Quantum energy of a crystal with the L1₀ structure at T = 1/4

An infinite crystal has lattice vectors (1, 1, 0), (1, −1, 0) and (0, 0, 2), with A of mass 1 at (0, 0, 0) and B of mass 3 at (1, 0, 1). Each pair along a unit vector n has energy ½κ(n·(u − u′))² in its displacements, with κ = 6 at distance √2 and κ = 1 at distance 2. With ħ and Boltzmann's constant 1, bound W, the excess of the quantum over the classical mean energy per mode.

Bounds are rounded outwards (lower ones down, upper ones up), and the gaps between them come from the printed numbers.

W is the mean of g = T(y coth y − 1), y = 2√x, over the eigenvalues x = ω² of D, the matrix of force constants with each row divided by the mass of its site. As a sum of 2Tx/(x + ν²) over Matsubara frequencies ν, g(x) has derivatives of alternating sign. Since (a − b)² ≤ 2a² + 2b² for each spring, x is at most twice the highest ω² of one atom with the rest clamped, so x ≤ 52.

Site A has eight springs of 6 to mass 3, four springs of 6 to mass 1 and six springs of 1 to mass 1, so its own block of D has eigenvalues 26, 26, 26 and it adds to tr D² 3×26² + 8×12 + 4×36 + 6×1 = 2274.
Site B has four springs of 6 to mass 3, eight springs of 6 to mass 1 and six springs of 1 to mass 3, so its own block of D has eigenvalues 26/3, 26/3, 26/3 and it adds to tr D² 3×(26/3)² + 4×4 + 8×12 + 6×1/9 = 338.

For k = 0, 1, …, the moments mₖ = ⟨xᵏ⟩ begin 1, 52/3, 1306/3, 348184/27, 33365654/81, 1112156504/81. The means of (52 − x)xᵏ begin 104/3, 466, 263024/27, 20951050/81, 207619168/27.

A Gauss, Radau or Lobatto rule replaces the spectrum by a few weighted nodes with the same moments up to order K, fixing none, one or both ends of x's range as nodes. The others are the roots of a polynomial that is orthogonal under the weight which vanishes at those ends. The rule integrates a Hermite interpolant of g, whose remainder has one sign, so rules with a node at 0 give lower bounds and the others upper bounds.
K = 1: Lobatto gives (2/3) g(0) + (1/3) g(52), so W ≥ 1.118.
   Gauss gives g(52/3), so W ≤ 1.832.
K = 2: Radau gives (607/1959) g(0) + 0.6901 g(653/26), so W ≥ 1.556.
   Radau gives 0.899086 g(699/52) + (607/6015) g(52) ≈ 1.42342 + 0.33862, so W ≤ 1.763.
K = 3: Lobatto gives 0.2380 g(0) + 0.71688 g(20.905) + 0.04514 g(52) ≈ 0 + 1.460 + 0.151, so W ≥ 1.611.
   Gauss, from the roots of 5463x² − 216672x + 1377422, gives 0.6051178 g(7.951193) + 0.3948822 g(31.71053) ≈ 0.701893 + 1.013112, so W ≤ 1.716.
K = 4: Radau, from the roots of x² − 44.87x + 382.9, gives 0.1058 g(0) + 0.5714 g(11.46) + 0.3228 g(33.41) ≈ 0 + 0.824 + 0.852, so W ≥ 1.676.
   Radau, from the roots of x² − 36.72x + 212.6, gives 0.5575 g(7.203) + 0.4311 g(29.52) + 0.01135 g(52) ≈ 0.6088 + 1.0634 + 0.0381, so W ≤ 1.711.

Gaps are relative to the last row's midpoint, W ≈ 1.70, and some odd K are skipped.
K | W ≥ | W ≤ | gap/W
5 | 1.687 | 1.706 | 1.1%
6 | 1.6973 | 1.7051 | 0.46%
7 | 1.6988 | 1.7038 | 0.29%
8 | 1.7010 | 1.7035 | 0.15%
10 | 1.70203 | 1.70287 | 0.049%
12 | 1.70240 | 1.70270 | 0.018%
These rules and 12 exact moments took 0.6 s. The Wigner–Kirkwood series begins with about 5.7778 − 38.696 + 436.68 − 5579.5 ≈ −5176, with growing terms. Over a range of T, K = 8 gives:
T | W ≥ | W ≤
1 | 1.079947 | 1.079949
1/2 | 1.46309 | 1.46332
1/4 | 1.7010 | 1.7035
1/8 | 1.8234 | 1.8283
1/16 | 1.8846 | 1.8908

Taking diagonal elements on B alone, with moments 1, 26/3, 338/3, 61076/27, 4914214/81, 150693916/81, …, bounds its kinetic energy per coordinate: 0.70409 ≤ ⟨p²/2m⟩ ≤ 0.70424, where classically it is 1/8.